Finite-size gap criteria for a qutrit chain with a matrix-product ground state

On an infinite chain with the states |0⟩, |1⟩, |2⟩, Ω has amplitudes ⋯A(s₁)A(s₂)⋯, where
A(0) = [[1,1], [1,2]]
A(1) = [[2,2], [1,0]]
A(2) = [[2,3], [−2,0]]
In H = Σhᵢ, each h projects 2 adjacent sites on the kernel of their density matrix in Ω. Bound the bulk gap Δ.

All bounds are rounded outwards (lower ones down, upper ones up). The percentage width comes from the printed bounds.

The entries of A(s₁)A(s₂) give the 2-site states that occur in Ω:
(1,1): 2|00⟩ + 3|01⟩ + 4|10⟩ + 6|11⟩ + 5|20⟩ + 7|21⟩ − 2|22⟩
(1,2): 3|00⟩ + 2|01⟩ + 3|02⟩ + 6|10⟩ + 4|11⟩ + 6|12⟩ + 8|20⟩ + 4|21⟩ + 6|22⟩
(2,1): 3|00⟩ + 4|01⟩ − 2|02⟩ + |10⟩ + 2|11⟩ + 2|12⟩ − 2|20⟩ − 4|21⟩ − 4|22⟩
(2,2): 5|00⟩ + 2|01⟩ + 3|02⟩ + |10⟩ + 2|11⟩ + 3|12⟩ − 2|20⟩ − 4|21⟩ − 6|22⟩
They span 4 of 9 dimensions. Products of length 2 span all 2×2 matrices and 3 sites have exactly 4 zero-energy states. So on any longer stretch those differ only by their end indices, and Ω is the infinite chain's only one. The range of h is the orthogonal complement, spanned by these vectors:
3|00⟩ − 4|01⟩ − 3|02⟩ + |10⟩ + |12⟩ − |20⟩ + |21⟩
|01⟩ + 2|02⟩ + 2|10⟩ + 2|11⟩ − 4|12⟩ − |20⟩ − 2|21⟩ + 2|22⟩
2|00⟩ + 4|01⟩ + 2|02⟩ − 2|10⟩ − |11⟩ − 2|12⟩ − |20⟩ + |21⟩ + 2|22⟩
2|00⟩ − 3|01⟩ − 2|02⟩ + 2|10⟩ − |11⟩ − 2|12⟩ + 3|20⟩ − 2|21⟩ − |22⟩
6|10⟩ − 3|11⟩ − 4|20⟩ + 2|21⟩

H² is H plus anticommutators, and only those of overlapping terms can be negative. Projectors obey {h₁,h₂} ≥ −c(h₁ + h₂), where c² is the largest eigenvalue x < 1 of h₁h₂. Its distinct blocks with such an x above 0:
On the 27 states connected to |000⟩ h₁ and h₂ have ranks 15 and 15; x = 0.606
So c ≤ 0.779: H² ≥ (1 − 2c)H has coefficient −0.558 and fails.

Finite-size criteria. Let εₘ be the least nonzero level of m consecutive terms. Here ε₅ ≥ 0.2071, so for weights wⱼ the translates of (Σwⱼhⱼ)² sum to at least ε₅(Σwⱼ)²H/5, by Cauchy–Schwarz. That sum counts the products of terms n apart with weight qₙ = Σwⱼwⱼ₊ₙ. Compared with q₁H², it lacks only products of commuting terms, which are ≥ 0, and h² = h bounds its excess.
Knabe's flat weights: w = (1, 1, 1, 1, 1), q = (5, 4, 3, 2, 1), so 4H² + H ≥ (5²/5)·0.2071H, and Δ ≥ 0.00887.
Gosset and Mozgunov's j(m + 1 − j): w = (5, 8, 9, 8, 5), q = (259, 224, 154, 80, 25), so 224H² + 35H ≥ (35²/5)·0.2071H, and Δ ≥ 0.0702.

The transfer map E(X) = ΣA(s)XA(s)ᵀ is [[9,11,11,14], [−1,2,−3,2], [−1,−3,2,2], [6,2,2,4]] on X₁₁,X₁₂,X₂₁,X₂₂. From (x − 5)(x − 16)(x² + 4x + 17) = 0 its top eigenvalue is λ = 16, with left eigenvector L = [[98,80], [80,141]] and right R = diag(2, 1). The next in modulus is 5, so the correlation length is 0.860.

One site has density matrix [[890,835,301], [835,1049,244], [301,244,757]]/2696. A single mode Σₓe^(ikx)(Oₓ − ⟨O⟩)Ω is orthogonal to Ω, so Δ is at most its energy f/S, where f and S are the Fourier sums over all x of ⟨O₀†HOₓ⟩ and of the connected Cₓ = ⟨O₀†Oₓ⟩. Cₓ and S come from unrounded values:
O | ⟨O⟩ | C₀, C₁, C₂ | f | k | S | Δ ≤
|0⟩⟨0| | 0.330 | 0.221, 0.0307, −0.00570 | 0.331 + 0.0853 cos k | π/2 | 0.234 | 1.42
|0⟩⟨1| | 0.310 | 0.293, 0.00953, −0.00367 | 0.448 − 0.0118 cos k | π/3 | 0.314 | 1.41
|0⟩⟨2| | 0.112 | 0.268, 0.0162, 0.0189 | 0.3417 − 0.001234 cos k | 0 | 0.3600 | 0.946
|1⟩⟨0| | 0.310 | 0.234, 0.00953, −0.00367 | 0.306 − 0.0178 cos k | π/3 | 0.255 | 1.17
|1⟩⟨1| | 0.389 | 0.238, 0.0275, 0.00469 | 0.340 + 0.0523 cos k | 0 | 0.297 | 1.33
|1⟩⟨2| | 61/674 | 0.273, −0.0119, 0.0198 | 0.3216 + 0.02845 cos k | π | 0.3192 | 0.919
|2⟩⟨0| | 0.112 | 0.318, 0.0162, 0.0189 | 0.143 − 0.0201 cos k | 0 | 0.409 | 0.301
|2⟩⟨1| | 61/674 | 0.381, −0.0119, 0.0198 | 0.152 − 0.00411 cos k | 0 | 0.417 | 0.355
|2⟩⟨2| | 0.281 | 0.202, 0.0452, 0.00780 | 0.19926 + 0.068575 cos k | 0 | 0.29961 | 0.894
Optimizing a plane wave of one tensor B that replaces the A's on 1, 2, 3, 4, 5 sites (8, 24, 72, 216, 648 parameters, 1 s) gives Δ ≤ 0.2083, 0.20484, 0.20465, 0.20463, 0.20463 at k = 0.

The lower bounds from each length follow. A semidefinite program also finds a γ for which H² − γH splits into positive m-term pieces and positive distant products, so Δ ≥ γ.
m | largest matrix | εₘ ≥ | Knabe | Gosset–Mozgunov | unknowns in the program | γ | seconds
2 | 27 | 0.2212 | none | none | 15 | 0.0876 | 0.02
3 | 81 | 0.2061 | none | none | 276 | 0.2002 | 0.1
4 | 243 | 0.2009 | none | 0.00107 | 3003 | 0.20391 | 7
5 | 729 | 0.2071 | 0.00887 | 0.0702 | – | not run | 0.4

So 0.20391 ≤ Δ ≤ 0.20463, a width of 0.35% of the upper bound.

Multiplying A(1) by t and rebuilding h gives these brackets, from γ on 3 terms and B on 4 sites:
t | correlation length | Δ
1/3 | 2.08 | 0.0152 to 0.0211
1/2 | 1.71 | 0.0438 to 0.0511
1 | 0.860 | 0.200 to 0.205
2 | 0.676 | 0.156 to 0.158
3 | 0.738 | 0.0800 to 0.0859
So t = 1 has a larger gap than t = 2, despite its longer correlation length.